Quantum Max Cut on a graph with 8 vertices and 12 edges

On 8 qubits, hᵢⱼ = (1 − SWAPᵢⱼ)/2 projects on a singlet. Bound the top eigenvalue λ of Σ hᵢⱼ over the 12 edges 1–2, 1–7, 2–3, 2–4, 2–6, 3–4, 4–5, 5–6, 5–7, 6–7, 6–8, 7–8.

Bounds are rounded outwards (lower ones down, upper ones up). Percentages come from the printed bounds, and the share of λ that the matching achieves is rounded down.

Any state's score bounds λ from below. A maximum cut, {1,3,5,6,8} | {2,4,7}, misses 2–4, 5–6, 6–8, and scores 9/2 as a product state. Singlets on the matching 1–7, 2–3, 4–5, 6–8 leave 1/4 on the other edges, and score 4 + 8/4 = 6.

From above, a star of d edges has Σh ≤ (d+1)/2, so the positive parts of 2⟨h⟩ − 1 form a fractional matching. Its dual, yᵢ + yⱼ ≥ 1 with y = 1 on {2,4,6,7} (0 elsewhere), gives λ ≤ (12 + 4)/2 = 8.

Squares of Hermitian operators are nonnegative, and expand by h² = h and {hᵢⱼ, hᵢₖ} = (hᵢⱼ + hᵢₖ − hⱼₖ)/2.
  (3 − 2(h₁₂ + h₁₇))² = 9 − 6(h₁₂ + h₁₇) − 2h₂₇, weight 26
  (7 − 4(h₁₂ + h₂₆) − 2h₂₃ − h₂₄)² = 49 − 26(h₁₂ + h₂₆) − 15h₂₃ − 8(h₂₄ + h₁₆) − 4(h₁₃ + h₃₆) − 2(h₁₄ + h₄₆) − h₃₄, weight 6
  (7 − 2h₂₄ − 4h₃₄ − 5h₄₅)² = 49 − 15h₂₄ − 26h₃₄ − 30h₄₅ − 4h₂₃ − 5h₂₅ − 10h₃₅, weight 4
  (2 − (h₄₅ + h₅₆ + h₅₇))² = 4 − 2(h₄₅ + h₅₆ + h₅₇) − 0.5(h₄₆ + h₄₇ + h₆₇), weight 96
  (6 − 3(h₂₆ + h₆₈) − 2h₅₆ − h₆₇)² = 36 − 18(h₂₆ + h₆₈) − 13h₅₆ − 7h₆₇ − 3(h₂₅ + h₅₈) − 1.5(h₂₇ + h₇₈) − 4.5h₂₈ − h₅₇, weight 9
  (6 − 3(h₁₇ + h₇₈) − 2h₅₇ − h₆₇)² = 36 − 18(h₁₇ + h₇₈) − 13h₅₇ − 7h₆₇ − 3(h₁₅ + h₅₈) − 1.5(h₁₆ + h₆₈) − 4.5h₁₈ − h₅₆, weight 9
  (3 − 2(h₂₃ + h₂₄ + h₃₄))² = 9 − 6(h₂₃ + h₂₄ + h₃₄), weight 35
  (3 − 2(h₆₇ + h₆₈ + h₇₈))² = 9 − 6(h₆₇ + h₆₈ + h₇₈), weight 24
The weighted sum is ≥ 0, with constant 26×9 + 6×49 + 4×49 + 96×4 + 9×36 + 9×36 + 35×9 + 24×9 = 2287. Dropping non-edges, each coefficient of −h should reach 318:
  1–2: 26×6 + 6×26 = 312, short by 6
  1–7: 26×6 + 9×18 = 318
  2–3: 6×15 + 4×4 + 35×6 = 316, short by 2
  2–4: 6×8 + 4×15 + 35×6 = 318
  2–6: 6×26 + 9×18 = 318
  3–4: 6×1 + 4×26 + 35×6 = 320
  4–5: 4×30 + 96×2 = 312, short by 6
  5–6: 96×2 + 9×13 + 9×1 = 318
  5–7: 96×2 + 9×1 + 9×13 = 318
  6–7: 96×0.5 + 2×9×7 + 24×6 = 318
  6–8: 9×18 + 9×1.5 + 24×6 = 319.5
  7–8: 9×1.5 + 9×18 + 24×6 = 319.5
Since h ≤ 1, λ ≤ (2287 + 14)/318 < 7.2359.

Diagonalization certifies 6.54082 ≤ λ ≤ 6.54083. Measured from the lower end, the stars are 22% off and these squares 11%. At level k of a hierarchy, a semidefinite program finds the best sum of squares of degree-k polynomials in Paulis or swaps:
  Pauli level 1 (28 moments): λ ≤ 8.9403, 37% off
  swap level 1 (238 moments): λ ≤ 6.7278, 2.9% off
  Pauli level 2 (238 moments): λ ≤ 6.5956, 0.84% off
  swap level 1 plus products of two edges (573 moments, 0.4 s): λ ≤ 6.54083, <0.001% off

Uncertified ⟨h⟩ at swap level 1 (in brackets, the top eigenstate): 0.67 (0.79) on 1–2, 0.70 (0.59) on 1–7, 0.52 (0.63) on 2–3, 0.35 (0.13) on 2–4, 0.59 (0.37) on 2–6, 0.60 (0.70) on 3–4, 0.74 (0.68) on 4–5, 0.55 (0.53) on 5–6, 0.55 (0.65) on 5–7, 0.26 (0.15) on 6–7, 0.67 (0.89) on 6–8, 0.53 (0.44) on 7–8. The relaxation puts 7.591 on the 21 pairs within {1,2,4…8}, where a total spin ≥ 1/2 allows (7 − 1)(7 + 3)/8 = 7.5. That constraint alone gives 6.7176, closing 5% of the gap.

Total spin 4 scores 0. For each lower total spin S, the top eigenvalue, and its bound from swap level 1 with ⟨hS²⟩ = S(S+1)⟨h⟩ imposed:
  S = 3, irrep [7,1], dimension 8 − 1 = 7: 2.964; bound 2.964
  S = 2, irrep [6,2], dimension 28 − 8 = 20: 5.119; bound 5.178
  S = 1, irrep [5,3], dimension 56 − 28 = 28: 6.364; bound 6.486
  S = 0, irrep [4,4], dimension 70 − 56 = 14: 6.541; bound 6.609
Only S = 0 has a bound reaching λ.

By the printed squares alone, the matching achieves 6/7.2359 ≥ 82.9% of λ.